Band bottom of a rectangular array of dots and antidots with plane group pm

A particle in the infinite continuum has H = −∇²/(4π²) + V. The cell is spanned by perpendicular vectors of lengths 1 and 0.8. With centres in fractional coordinates, V = −20 in a disc of radius 0.13 centred at (0, 1/4); V = 20 in discs of radius 0.1 centred at (1/4, 0.9) and (3/4, 0.9); and V = 0 elsewhere. Bound its least energy E₀.

Bounds are rounded outwards (lower ones down, upper ones up), and each term in a sum's upper bound is rounded up. Percentage widths come from the printed numbers.

The discs fill f = π×0.13²/0.8 ≈ 0.06637 and 2×π×0.1²/0.8 ≈ 0.07854 of the cell. So ⟨V⟩ ≈ 0.243, its variance is σ² ≈ 57.90, and −20 ≤ E₀ ≤ 0.25. Wave vectors are listed in the reciprocal basis, so exp(2πi G·r) is periodic for integers G = (h, j), and |G|² = h² + 1.5625j². The ground state is periodic, and every wave but the constant has kinetic energy t = |G|² ≥ 1. Temple's bound fails, since 1 − 20 doesn't exceed ⟨V⟩. Capping all those t at 1 lowers H to 1 + V minus the projector on the constant. So E is a lower bound if 1 + V − E is positive, with harmonic mean at least 1. At E = −19.07 that mean is 1/(0.06637/0.07 + 0.07854/40.07 + 0.85509/20.07) ≈ 1.007.

The Fourier coefficients are V(G) = Σ V f F S, where F = 2J₁(x)/x at x = 2π|G| × radius, and S is the mean of exp(−2πi G·r) over the centres. Let w sum |V(G)|² over a set of equivalent G, so that by Parseval the w total σ². Off the constant, H ≥ t − 20, so by the Schur complement any E below −19 with Σ w/(t − 20 − E) ≤ ⟨V⟩ − E is a lower bound. Try E = −19.79, with F and w calculated from unrounded values:

G | count | t | x | F | S | w | w/(t − 0.21) ≤
(1, 0) | 2 | 1 | 0.82, 0.63 | 0.919, 0.951 | 1, 0 | 2.97515 | 3.767
(0, 1) | 2 | 1.5625 | 1.02, 0.79 | 0.875, 0.925 | −i, 0.809 + 0.588i | 10.888 | 8.051
(1, 1) | 4 | 2.5625 | 1.31, 1.01 | 0.801, 0.879 | −i, 0 | 4.521 | 1.922
(2, 0) | 2 | 4 | 1.63, 1.26 | 0.702, 0.815 | 1, −1 | 9.782 | 2.582
(2, 1) | 4 | 5.5625 | 1.93, 1.48 | 0.603, 0.749 | −i, −0.809 − 0.588i | 3.675 | 0.687
(0, 2) | 2 | 6.25 | 2.04, 1.57 | 0.562, 0.722 | −1, 0.309 + 0.951i | 4.728 | 0.783
(1, 2) | 4 | 7.25 | 2.20, 1.69 | 0.506, 0.682 | −1, 0 | 1.80 | 0.256
(3, 0) | 2 | 9 | 2.45, 1.88 | 0.415, 0.617 | 1, 0 | 0.608 | 0.070

The remaining 18.923, or 33% of σ², has t ≥ 10.25 and adds at most 1.885. The total, 20.003, is under ⟨V⟩ − E ≥ 20.033, so E₀ ≥ −19.79, which is worse than −19.07.

Now keep all waves below t = Λ, and write [g] for a function's matrix in them. Schur's bound subtracts ([V²] − [V]²)/(Λ − 20 − E) from [V]. Capping the kinetic energy at Λ replaces [V] by [1/(Λ + V − E)]⁻¹ − Λ + E, since a positive g is at least [1/g]⁻¹. Either way, E is a lower bound if t plus that matrix has no eigenvalue below E.

waves | Λ | Ritz (upper) | Schur | capped | width/(⟨V⟩ − E₀) | time
1 | 1 | 0.25 | −21.65 | −19.07 | 129% | 5 ms
9 | 4 | −7.50 | −22.71 | −17.20 | 65% | 8 ms
23 | 10.25 | −12.36 | −19.85 | −15.64 | 22% | 10 ms
71 | 29 | −14.66 | −15.18 | −15.01 | 2.3% | 30 ms
199 | 80.6 | −14.749 | −14.842 | −14.830 | 0.54% | 0.2 s
603 | 239 | −14.770 | −14.787 | −14.787 | 0.11% | 3.5 s

So −14.787 ≤ E₀ ≤ −14.770. From 71 waves on, the width falls about as Λ^−1.4. The Ritz state has kinetic energy 4.0, and 94% and 0.00027% of its weight in the two sets of discs, which fill 6.6% and 7.9%.

Second-order perturbation theory has Σw/t ≈ 2.975 + 6.968 + 1.764 + 2.446 + 0.661 + 0.756 + 0.248 + 0.068, plus at most 1.847. Its energy, in [−17.49, −15.64], is provably too low.

At other strengths:

V scaled by | ⟨V⟩ | capped, one wave | E₀ from 199 waves
−1 | −0.24 | −19.09 | [−12.47, −12.30]
0.25 | 0.06 | −4.09 | [−1.786, −1.776]
1 | 0.24 | −19.07 | [−14.830, −14.749]
4 | 0.97 | −79.07 | [−73.55, −73.18]